Free energy of the spin-1 Ising antiferromagnet in a field on the king's-move lattice

The infinite king's-move lattice has a site at each integer (x,y). Bonds join sites that differ by (1,0), (0,1), (1,−1) or (1,1). Each site has a spin σ = +1, 0 or −1. The Boltzmann weight has a factor (3/4)^(σᵢσⱼ) for each bond and 5^σᵢ for each site. Z sums these weights on a box of N sites with free boundaries. Bound p = lim (ln Z)/N, which is −βf per site.

Bounds are rounded outwards (lower ones down, upper ones up). Gaps and percentages come from the printed numbers.

Give the states +, 0, − independent probabilities (19/34, 5/17, 5/34) on every site. By Gibbs–Bogoliubov, p is at least any state's entropy plus its mean log weight, here 0.9670 + 0.6782 ln(3/4) + (7/17) ln 5, so p ≥ 1.4346.

Order the sites by y, then x, and write the weight as a product of one factor W per site, which depends on that site and on a few earlier ones, its shield. Summing over the last site turns its W into a number R(shield), and so on backwards, so each site multiplies Z by between min R and max R. Moving a positive factor from some sites in one W to their translates in another leaves p unchanged, and can make R more even. Site 0 is the origin, and its shield is the first k of 1, 2, … = (−1,0), (1,−1), (0,−1), (−1,−1), (2,−1), (−2,0), (3,−1), (−3,0).

With nothing moved, only the sites that interact with site 0 matter.
W = (3/4)^(σ₀σ₁ + σ₀σ₂ + σ₀σ₃ + σ₀σ₄) · 5^σ₀. The 81 sums run from R(++++) = 1.582 + 1 + 0.632 = 3.214 to R(−−−−) = 15.802 + 1 + 0.063 ≈ 16.87.
Hence, rounding outwards, 3.214 ≤ e^p ≤ 16.87, and 1.167 ≤ p ≤ 2.826.

At k = 4, move factors from 2,3 to 0,1; 1 to 0; 2 to 0; 3 to 0 and 4 to 0.
W = (3/4)^(σ₀σ₁ + σ₀σ₂ + σ₀σ₃ + σ₀σ₄) · 5^σ₀ · (13/12)^(σ₀σ₁ − σ₂σ₃) · (9/10)^(σ₀ − σ₁) · (6/7)^(3σ₀ − σ₂ − σ₃ − σ₄). The 81 sums run from R(+−−+) = 2.699 + 0.879 + 0.286 = 3.864 to R(−−−−) = 4.3252 + 0.5232 + 0.0633 ≈ 4.912.
Hence, rounding outwards, 3.864 ≤ e^p ≤ 4.912, and 1.351 ≤ p ≤ 1.592.

Next, arbitrary moved factors are optimized for each side separately, the lower one by a local search. The upper bound is then the Markov entropy decomposition, which replaces the entropy per site by that of a site given its shield. Gaps are relative to Δ = p − 1.0986, the gain over uniformly random states, which is 0.376 at the midpoint of the best bounds.
k | shield states | p ≥ | p ≤ | gap/Δ | time
4 | 81 | 1.452 | 1.497 | 12% | 0.3 s
5 | 243 | 1.459 | 1.494 | 9.3% | 0.3 s
6 | 729 | 1.4699 | 1.4783 | 2.2% | 0.8 s
7 | 2,187 | 1.4725 | 1.4761 | 0.96% | 4 s
8 | 6,561 | 1.4733 | 1.4755 | 0.59% | 46 s

Adding (−2,0) at k = 6 divides the gap by 4.2, while adding (2,−1) at k = 5 removes 22% of it. The Bethe approximation, 1.4852, lies 2.6% of Δ above the best upper bound. At k = 5, the upper bound is 2.826 with nothing moved, 1.632 with one-site factors, 1.495 with pairs and 1.494 with triples, as with all factors.

The local distribution that attains the k = 8 upper bound has, uncertified, ⟨σᵢσⱼ⟩ = 0.084 and ⟨σᵢ⟩ = 0.391, against 0.170 and 0.412 in the product state. With the weight 5^(σᵢ) changed to w^(σᵢ), w = 50/11 gives p ≤ 1.4393 and w = 11/2 gives p ≤ 1.5138. As p is convex in ln w, with slope ⟨σᵢ⟩, chords to p ≥ 1.4733 prove 0.356 ≤ ⟨σᵢ⟩ ≤ 0.425, averaged over sites.